Inner projections for two charged anyons with statistics parameter 1/2 in a trap, with truncated Coulomb repulsion

Two anyons in a plane gain the phase exp(iπα), α = 1/2, on exchange, and their wavefunction vanishes at contact. They have H = ½(p₁² + p₂² + r₁² + r₂²) + V in oscillator units, with V = 20/(2 + r) at distance r. E is the lowest level with relative angular momentum −2 + α and an unexcited centre of mass.

Bounds are rounded outwards (lower ones down, upper ones up). Gaps come from the printed numbers.

Write the state as f(r) times the free r^(3/2) exp(−r²/4). On f, H = 7/2 + K + V, and means ⟨…⟩ have the weight r⁴ exp(−r²/2). Here Krᵏ = k rᵏ − k(k + 3) rᵏ⁻², so Kr² = −10 + 2r² and Kr³ = −18r + 3r³. Its levels are 0, 2, 4, 6, 8, … ⟨Krᵏ⟩ = 0 and ⟨r⟩ = μ = (8/3)√(2/π) ≈ 2.127692 give ⟨r²⟩ = 5, ⟨r³⟩ = 6μ, ⟨r⁴⟩ = 35, ⟨r⁵⟩ = 48μ, ⟨r⁶⟩ = 315 and ⟨r⁷⟩ = 480μ.

Schwarz's inequality gives V ≥ |g⟩⟨g|/⟨g²/V⟩ for any g. Choosing g = (K − ε)f makes this weaker repulsion solvable: it lifts as many of K's levels above ε as the quadratic form G = ⟨fg⟩ + ⟨g²/V⟩ has negative directions. Try f = 1, with Kf = 0 and 1/V = (2 + r)/20:
⟨(2 + r)f²⟩ = ⟨2 + r⟩ = 2 + μ.
So G ≈ 0.20638ε² − ε, negative from 0 to 4.845. K's next level is 2, so this proves only E − 7/2 ≥ 2.

At ε = 4.659, three levels must be lifted:
f = 1 − 0.22r² + 0.021r³
g = −2.459 − 0.378r + 0.58498r² − 0.034839r³
⟨fg⟩ ≈ −0.6511
⟨g²/V⟩ ≈ 0.3899;
f = 1 − 0.64r² + 0.17r³
g = 1.741 − 3.06r + 1.70176r² − 0.28203r³
⟨fg⟩ ≈ −0.1019
⟨g²/V⟩ ≈ 0.02955;
f = 1 + 0.19r² + 0.036r³
g = −6.559 − 0.648r − 0.50521r² − 0.059724r³
⟨fg⟩ ≈ ⟨−6.559 − 0.648r − 1.75142r² − 0.418968r³ − 0.1193179r⁴ − 0.02953512r⁵ − 0.002150064r⁶⟩ ≈ −29.91325
⟨g²/V⟩ ≈ ⟨4.302048 + 3.00107r + 1.129748r² + 0.4961836r³ + 0.1051745r⁴ + 0.0226666r⁵ + 0.003374012r⁶ + 0.0001783478r⁷⟩ ≈ 29.91149.
G ≈ [[−0.2612, 0.00133, −0.000278], [0.00133, −0.07235, 2.83×10⁻⁵], [−0.000278, 2.83×10⁻⁵, −0.00176]] is negative definite, so E − 7/2 ≥ 4.659. Bazley's projection on 1, 2, 4, 8 and 16 of K's eigenfunctions gives 2.000, 4.000, 4.659369, 4.6593933 and 4.6594013.

Building f from the first n of 1, r², r³, …, with Rayleigh–Ritz in the same, encloses E − 7/2. Gaps are relative to V's shift of this level, about 4.66.
n | lower | upper | gap | time
2 | 3.99 | 4.67 | 15% | 10 ms
3 | 4.65925 | 4.65966 | 0.0088% | 10 ms
4 | 4.659390 | 4.659414 | 0.00052% | 10 ms
6 | 4.6594020 | 4.6594032 | 2.6×10⁻⁵% | 20 ms
8 | 4.659402791 | 4.659402838 | 1.0×10⁻⁶% | 30 ms
So 8.159402791 ≤ E ≤ 8.159402838.